Bose–Bose mixture on the ABAB chain at filling 1/2 + 1/4

Each site of the infinite ABAB chain (sites of two types alternate) holds any number of bosons a and b, with n = n_a + n_b. An A site (1/2 of all) has 2 neighbours, and a B site has 2 neighbours.
H = −Σ_⟨ij⟩ K_ij + Σ u_i, with K_ij = a_i†a_j + ½b_i†b_j + h.c. and u = (5/2)n_a(n_a − 1) + (5/2)n_b(n_b − 1) + (15/4)n_a n_b, to which B sites add 3n.
Bound e, the lowest energy per site at mean density ⟨n_a⟩ = 1/2 and ⟨n_b⟩ = 1/4.

Bounds and percentage ranges are rounded outwards (lower ends down, upper ends up). Gaps and other percentages come from the printed numbers.

Anderson's bound writes H as a sum of overlapping cluster Hamiltonians h, each at least its lowest level. A chemical potential handles the density: replacing u by v = u − 1.17n_a − 1.87n_b shifts e by −1.0525. Each h conserves N = Σ n, so small N can be diagonalized (levels at or near the minimum are rounded down, to certified floors). For the tail of large N, h is bounded by a sum of one-site floors, since K_ij ≤ κ_i + κ_j with κ = n_a + ½n_b, and minimizing over the composition gives u ≥ (35/16)n² − (5/2)n before the shift on B. Of the coefficients of n_a and n_b, the lower is used for n.
A bond, from A to B, has h = −K₁₂ + ½v₁ + ½v₂. On |0, ab⟩, |b, a⟩, |a, b⟩, |ab, 0⟩ it is [3.355, −1/2, −1, 0; −1/2, −0.02, 0, −1; −1, 0, −0.02, −1/2; 0, −1, −1/2, 0.355]. For N = 0…3 the lowest levels, with their (N_a, N_b), are 0, −1.0864 (0, 1), −1.0864 (1, 1), −0.075 (2, 1). For whole n the floor is 1.09375n² − 2.835n ≥ 2n − 5.295 on A and 1.09375n² − 1.335n ≥ 2n − 2.295 on B, so h ≥ 2N − 7.59, which is at least 0.41 from N = 4 on. So e ≥ 1.0525 − 1.0864 ≥ −0.034.

For the star of bonds around a B site, let h be u − 1.38n_a − 1.96n_b at the centre, plus the mean of u − 1.38n_a − 1.96n_b − 2K over its 2 neighbours. For N = 0…5 the lowest levels, with their (N_a, N_b), are 0, −1.361 (1, 0), −2.2748 (2, 0), −2.2757 (1, 2), −1.617 (2, 2), −0.153 (3, 2). For whole n the floor is 2.1875n² − 2.88n ≥ 2n − 2.6925 on the centre and 1.09375n² − 2.94n ≥ 2n − 5.505 on each of 2 tips, so h ≥ 2N − 13.7025, which is at least −1.7025 from N = 6 on. The stars add up to H with u replaced by u − 1.38n_a − 1.96n_b, so e ≥ 1.18 + 1/2 × (−2.2757) ≥ 0.042.

Trial states bound e from above. The best Gutzwiller product of one-site states that was found has probabilities P(0), P(1), … ≈ 0.085, 0.745, 0.165, 0.005, <0.001, … with |⟨a⟩| = 0.64 and |⟨b⟩| = 0.44 on A, and 0.613, 0.364, 0.023, <0.001, … with |⟨a⟩| = 0.55 and |⟨b⟩| = 0.25 on B. From its unrounded amplitudes, on-site energy 1.0535 and hopping −0.8178 give e ≤ 0.236. Products of clusters of 2 sites, holding 1/2 of the bonds, give 0.195. Matrix-product states of bond dimension 2, 4 and 8 give 0.145, 0.126 and 0.122.

In the table, a cluster's bonds first have equal weights within a class, each with its share of its ends. Then each u, n_a, n_b and bond gets its own weight. The chemical potential is optimized for every entry. Sectors up to the listed N are certified one by one, on symmetric states, which hold the lowest level by Perron–Frobenius. An asterisk means that the tail's floor is reached, so a higher N could do better. Gaps from the reweighted bounds to 0.122 are relative to T = 0.898, the size of the hopping energy in the matrix-product state.
clusters | sites | N ≤ | states in the largest sector | e ≥ (equal) | e ≥ (reweighted) | gap | seconds
bonds | 2 | 18 | 100 | −0.034 | −0.034 | 17% | 0.9
stars | 3, 3 | 7 | 78 | 0.021 | 0.042 | 8.9% | 0.4
4 consecutive sites | 4 | 8 | 1225 | 0.045 | 0.054* | 7.6% | 2
5 consecutive sites | 5, 5 | 10 | 7956 | 0.072 | 0.086 | 4.0% | 17

Once averaged over the lattice's symmetries, a state has the same ⟨n⟩, ⟨u⟩ and ⟨K⟩ throughout each class, and reweighting exploits that. The optimum of the equally weighted 5 consecutive sites has these uncertified averages (leaving out a cluster whose bonds' best weights are nearly 0, where any missing share lies):
part | averages | its best share of the class's u or K
α: 2 B sites of degree 1 | ⟨n⟩ = 0.43, ⟨u⟩ = 1.34 | 0.27
β: 2 A sites of degree 2 | ⟨n⟩ = 1.10, ⟨u⟩ = 0.74 | 0.99
γ: 1 B site of degree 2 | ⟨n⟩ = 0.40, ⟨u⟩ = 1.28 | 0.72
2 bonds α–β | ⟨K⟩ = 0.95 | 0.33
2 bonds β–γ | ⟨K⟩ = 0.86 | 0.66
After reweighting, ⟨u⟩ = 1.33 on B sites, ⟨u⟩ = 0.71 on A sites and ⟨K⟩ = 0.93 on bonds. Leaving the weights of n, of u or of the bonds unoptimized gives 0.079, 0.077 or 0.076. With all weights free, also making equivalent sites agree on every P(n) up to n = 4 adds nothing visible. Thus 0.086 ≤ e ≤ 0.122, and the Gutzwiller bound is too high by 12% to 17% of T.

With the hopping scaled by s, using reweighted 4 consecutive sites:
s | e ≥ | Gutzwiller e ≤
1/4 | 0.664 | 0.705
1/2 | 0.492 | 0.587
3/4 | 0.284 (limited by the tail) | 0.427
5/4 | −0.192 | 0.020
3/2 | −0.450 | −0.215
2 | −0.993 | −0.726
As e is concave in s, the true hopping energy at s = 1 is at least (−0.993 − 0.122)/1 = −1.115 and at most (0.122 − 0.492)/0.5 = −0.74.